Building Bazley's bound for ¹Σ⁺, ³Σ⁺ and ³Π in BeHeH⁵⁺ (line with spacings R and 3R/2, R = 1 bohr)

Two electrons move in the continuum around fixed nuclei: He, H and Be lie on a line in that order, with spacings R and 3R/2, where R = 1. In atomic units Ĥ = h₁ + h₂ + 1/r₁₂, with h = −∇²/2 − 2/r_He − 1/r_H − 4/r_Be. Energies omit the nuclear repulsion, 2/1 + 4/1.5 + 8/2.5 ≈ 7.867. The point group is C∞v, of whose rotations about the z axis only multiples of 45° are used to sort the states. In each of the sectors ¹Σ⁺ (totally symmetric), ³Σ⁺ and ³Π (transforming like x), the levels are E₀ ≤ E₁ ≤ …, with each multiplet counted once. Which configurations carry the lower bound on E₀?

Bounds are rounded outwards (lower ones down, upper ones up). Gaps and percentages come from the printed numbers.

The states of h below −1.18 are counted by the eigenvalues above 1 of its Birman–Schwinger kernel. Expanding that in 1950 Sturmians, with a bound on the rest, shows that eigenvalue number 29 is at most 0.974, so there are only 28: 10×σ + 5×π + 3×δ + φ. Gaussian orbitals |i⟩ approximate those, and 2×π + 4×σ more, marked °, allow for correlation. Bounds on their residuals prove h ≥ Σ eᵢ|i⟩⟨i| − 1.18(1 − P), where P projects on all 36. These are the main ones used below, with their radius about the centre of charge, their mean inverse distance from each kind of centre (which shows where they sit) and their e:

orbital | √⟨r²⟩ | ⟨1/r_He⟩ | ⟨1/r_H⟩ | ⟨1/r_Be⟩ | e
1σ | 1.01 | 0.40 | 0.67 | 3.99 | −9.474
2σ | 1.34 | 1.57 | 1.42 | 0.58 | −4.928
3σ | 1.38 | 1.24 | 1.03 | 0.87 | −3.825
1π | 1.45 | 0.44 | 0.67 | 1.00 | −3.414
4σ | 2.0 | 0.32 | 0.47 | 1.05 | −3.068
2π | 1.9 | 0.68 | 0.71 | 0.58 | −2.532
5σ | 2.1 | 0.65 | 0.90 | 0.59 | −2.364
6σ | 2.1 | 0.74 | 0.63 | 0.64 | −2.061
3π | 2.9 | 0.33 | 0.43 | 0.50 | −1.811
4π | 2.5 | 0.52 | 0.48 | 0.48 | −1.681
8σ | 3.5 | 0.24 | 0.31 | 0.51 | −1.618
6π° | 2.1 | 0.57 | 0.82 | 0.85 | −0.982
12σ° | 2.0 | 0.59 | 0.87 | 1.99 | −0.459
7π° | 1.9 | 0.44 | 0.66 | 1.70 | −0.449
14σ° | 2.0 | 1.20 | 0.75 | 2.75 | 0.165

Without repulsion a configuration has its bare energy, the sum of its e. A state with an electron outside P is only known to lie above −9.474 − 1.18 = −10.654, a ceiling on every bound from these orbitals. Bazley's projection restores part of the repulsion: by Cauchy–Schwarz, 1/r₁₂ is at least the operator that is (Q r₁₂ Q)⁻¹ on a set Q of configurations and 0 elsewhere, so that replacement lowers every level. A bound is set either by an eigenvalue of the matrix inside Q or by something left outside. Q starts from the lowest configuration. Each later step adds the lowest one outside if that holds the bound down, and otherwise the one that gains most at that step. The first few give a certificate: with their bare energies D on a diagonal and a rounded matrix M ≥ Q r₁₂ Q, completing squares in D + M⁻¹ − x leaves as many negative ones as there are eigenvalues below x. That is done with the exact M⁻¹ and shown rounded, without terms under 0.0005, and rounding M and x can leave it a little below the table's row for the same configurations. The conclusions use each table's last row, and not these short certificates.

¹Σ⁺ has 14·15/2 (σ⊗σ) + 7·8/2 (π⊗π) + 3·4/2 (δ⊗δ) + 1·2/2 (φ⊗φ) = 140 configurations. From above, 128 correlated Gaussians give −16.6076, which leaves 2.3404 to recover from bare (1σ)².

added to Q | its bare energy | bound set by | E₀ ≥ | recovered
(1σ)² | −9.474 − 9.474 = −18.948 | Q's matrix | −17.125 | 77.9%
1σ 4σ | −9.474 − 3.068 = −12.542 | Q's matrix | −17.089 | 79.4%
1σ 14σ° | −9.474 + 0.165 = −9.309 | Q's matrix | −17.068 | 80.3%
1σ 12σ° | −9.474 − 0.459 = −9.933 | Q's matrix | −17.038 | 81.6%
1σ 8σ | −9.474 − 1.618 = −11.092 | Q's matrix | −17.006 | 83.0%
1σ 3σ | −9.474 − 3.825 = −13.299 | Q's matrix | −16.993 | 83.5%
1σ 6σ | −9.474 − 2.061 = −11.535 | Q's matrix | −16.981 | 84.0%
all 140 |  | Q's matrix | −16.827 | 90.6%

For the first three, with x = −17.071:

rows of M | rows of M⁻¹, to four decimals | diagonal of D + M⁻¹ − x
0.549  −0.130  −0.096 | 1.8865  0.1872  0.1184 | 0.0095
−0.130  1.380  −0.111 | 0.1872  0.7470  0.0592 | 5.2760
−0.096  −0.111  1.705 | 0.1184  0.0592  0.5970 | 8.3590

The quadratic form is about 8.359(v₃ + 0.014v₁ + 0.007v₂)² + 5.276(v₂ + 0.035v₁)² + 0.0013v₁². Outside Q nothing is below 1σ 2σ at −14.402, so E₀ ≥ −17.071, against the table's −17.068.

³Σ⁺ has 14·13/2 (σ⊗σ) + 7·6/2 (π⊗π) + 3·2/2 (δ⊗δ) = 115 configurations. From above, 256 correlated Gaussians give −13.8772, which leaves 0.5248 to recover from bare 1σ 2σ.

added to Q | its bare energy | bound set by | E₀ ≥ | recovered
1σ 2σ | −9.474 − 4.928 = −14.402 | Q's matrix | −13.915 | 92.8%
1σ 3σ | −9.474 − 3.825 = −13.299 | Q's matrix | −13.895 | 96.6%
1σ 5σ | −9.474 − 2.364 = −11.838 | Q's matrix | −13.894 | 96.8%
2σ 3σ | −4.928 − 3.825 = −8.753 | Q's matrix | −13.892 | 97.2%
2σ 4σ | −4.928 − 3.068 = −7.996 | Q's matrix | −13.891 | 97.4%
2σ 12σ° | −4.928 − 0.459 = −5.387 | Q's matrix | −13.890 | 97.6%
2σ 8σ | −4.928 − 1.618 = −6.546 | Q's matrix | −13.889 | 97.8%
all 115 |  | Q's matrix | −13.882 | 99.1%

For the first three, with x = −13.894:

rows of M | rows of M⁻¹, to four decimals | diagonal of D + M⁻¹ − x
2.054  −0.530  0.194 | 0.5283  0.1527  −0.0220 | 0.0203
−0.530  1.784  −0.344 | 0.1527  0.6215  0.0810 | 1.2165
0.194  −0.344  2.273 | −0.0220  0.0810  0.4541 | 2.5101

The quadratic form is about 2.510(v₃ − 0.009v₁ + 0.032v₂)² + 1.214(v₂ + 0.126v₁)² + 0.0008v₁². Outside Q nothing is below 1σ 4σ at −12.542, so E₀ ≥ −13.894.

³Π has 14·7 (σ⊗π) + 7·3 (π⊗δ) + 3·1 (δ⊗φ) = 122 configurations. From above, 256 correlated Gaussians give −12.0658, which leaves 0.8222 to recover from bare 1σ 1π.

added to Q | its bare energy | bound set by | E₀ ≥ | recovered
1σ 1π | −9.474 − 3.414 = −12.888 | Q's matrix | −12.144 | 90.5%
1σ 3π | −9.474 − 1.811 = −11.285 | Q's matrix | −12.131 | 92.1%
1σ 6π° | −9.474 − 0.982 = −10.456 | Q's matrix | −12.123 | 93.0%
1σ 7π° | −9.474 − 0.449 = −9.923 | Q's matrix | −12.118 | 93.7%
1σ 2π | −9.474 − 2.532 = −12.006 | Q's matrix | −12.113 | 94.3%
1π 4σ | −3.414 − 3.068 = −6.482 | Q's matrix | −12.109 | 94.7%
1σ 4π | −9.474 − 1.681 = −11.155 | Q's matrix | −12.105 | 95.2%
all 122 |  | Q's matrix | −12.083 | 97.9%

For the first three, with x = −12.124:

rows of M | rows of M⁻¹, to four decimals | diagonal of D + M⁻¹ − x
1.344  −0.294  −0.133 | 0.7762  0.1081  0.0859 | 0.0122
−0.294  2.586  −0.598 | 0.1081  0.4312  0.1393 | 1.2702
−0.133  −0.598  1.954 | 0.0859  0.1393  0.5603 | 2.2283

The quadratic form is about 2.228(v₃ + 0.039v₁ + 0.063v₂)² + 1.261(v₂ + 0.081v₁)² + 0.0005v₁². Outside Q nothing is below 1σ 2π at −12.006, so E₀ ≥ −12.124, against the table's −12.123.

Taking out of the full Q every configuration with an orbital of one symmetry lowers the bounds by:

orbitals | ¹Σ⁺ | ³Σ⁺ | ³Π
σ | 2.121 (to bare (1σ)²) | 0.520 (to bare 1σ 2σ) | 0.805 (to bare 1σ 1π)
π | 0.046 | 0.001 | 0.805 (to bare 1σ 1π)
δ | under 0.001 | under 0.001 | 0.003
φ | under 0.001 | unused | under 0.001

The full bounds took 22 s. In the vector that attains each (uncertified), the slack comes from the projected repulsion and from replacing h by e. Those two parts reach from the unrounded bound up to that vector's own true energy, and so need not add up to the gap to the Gaussians' upper bound. That gap is also given relative to the ionization energy (the ion's ground energy, from a separate trial function, less this level's upper bound: −9.473 + 16.607 = 7.134 for ¹Σ⁺, −9.473 + 13.877 = 4.404 for ³Σ⁺, −9.473 + 12.065 = 2.592 for ³Π).

sector | leading weights | true − projected repulsion | ⟨h₁ + h₂⟩ − bare | gap
¹Σ⁺ | (1σ)² 0.988, 1σ 4σ 0.0033, 1σ 3σ 0.0020 | 2.2624 − 2.0389 = 0.2235 | 0.0176 | 0.2194 (3.1%)
³Σ⁺ | 1σ 2σ 0.980, 1σ 3σ 0.019, 1σ 5σ 0.00018 | 0.4987 − 0.4971 = 0.0016 | 0.0031 | 0.0048 (0.11%)
³Π | 1σ 1π 0.930, 1σ 2π 0.055, 1σ 3π 0.0086 | 0.7433 − 0.7291 = 0.0142 | 0.0096 | 0.0172 (0.66%)